Umbrella motion of trichloroalumane

Let x measure the pyramidal distortion at Al in trichloroalumane (SMILES [Cl][Al]([Cl])[Cl]), as mass-weighted distance from planarity along a relaxed path, in units of 2.3 √u Å. In cm⁻¹, on the whole line,

H = −3.19 d²/dx² + V, V = 3365x² − 137x⁴ + 20x⁶.

V was fitted to MP2/def2-TZVPP energies for |x| ≤ 1.4 (rms error 0.9 cm⁻¹); the rounded numbers define H. Bound the lowest even and odd levels, E₀ and E₁, and their difference δ. All claims are about this model, not about experiment.

Bounds, including derived ones and any figure marked "at most", are rounded outwards (lower ones down, upper ones up). Widths, ratios and the percentage come from the printed numbers.

V has a single minimum, at x = 0, with harmonic quantum 207.2. A tangent to V as a function of x² is an oscillator that lies under it:

V ≈ −0.047 + 3130.4x² + (0.004 + 20x²)(x² − 3.4251)².

Dropping the last term gives E₀ ≥ 99.88, from −0.047 + √(3.19·3130.4). That falls short of the best upper bound below by 3.5% of the zero-point energy, 103.5. The tangent at x² = 3.426 gives E₁ ≥ 299.32, from −0.469 + 3√(3.19·3130.52).

Bazley and Fox keep part of what was dropped: R² ≥ RPR for any projector P. For that take

V = −870.75 + 3347x² + (43 + 20x²)(x² − 4.5)².

Its oscillator has states |n⟩ at −870.75 + 103.329(2n + 1), and R = x² − 4.5 has ⟨n|R|n⟩ = 0.01544(2n + 1) − 4.5 and ⟨n + 2|R|n⟩ = 0.01544√((n + 1)(n + 2)). The rest of V is 43R² + 20(xR)². With P on the first N states of a given parity (in the last square, on x times those), only finitely many levels move. For N = 1, R|0⟩ = −4.485|0⟩ + 0.02183|2⟩ and xR|1⟩ = −0.5533|0⟩ − 0.7744|2⟩ + 0.009395|4⟩, so the even block is

[103.49, 4.36, −0.10; 4.36, −342.09, −0.15; −0.10, −0.15, 59.21],

with lowest eigenvalue at least −342.2; the first unmoved even level is 472.5. The smaller of the two bounds E₀, and is still below the tangent bound. Upper ends in the table are Ritz values in the same N + 2 states.

N | E₀ | E₁ | δ | width/final δ | time
1 | [−343, 104] | [−136, 311] | [−240, 654] | 4.3 | 7 ms
2 | [82, 104] | [288, 311] | [184, 229] | 0.22 | 9 ms
3 | [103.510189854, 103.510189921] | [310.33914928, 310.33914970] | [206.82895, 206.82896] | 4.8×10⁻⁸ | 9 ms
4 | [103.510189920, 103.510189921] | [310.339149696, 310.339149697] | [206.82895, 206.82896] | 4.8×10⁻⁸ | 7 ms

The two brackets separate at N = 2. At N = 2 the lower bound on E₀ is off by at most 22 and the upper one by at most 0.49. The last row also gives E₂ in [516.78872, 516.78873] and E₃ in [722.86589, 722.86590]. So the fundamental of trichloroalumane is 0.9982 times the harmonic one, and the next spacing, in [206.449570, 206.449581], is provably smaller than δ.

With the same V and other masses, and R chosen afresh for each:

change | kinetic coefficient | N | E₀ | δ | lower end/206.82895
half the mass | 6.38 | 4 | [146.329, 146.330] | [292.27, 292.28] | 1.41
a quarter of the mass | 12.76 | 4 | [206.830, 206.831] | [412.91, 412.92] | 2.00

Gaps and ratios use the printed bounds unless stated. Intermediate decimals and uncertified values are each rounded from full precision. The final bounds are the row N = 4, and the worked block is the row N = 1.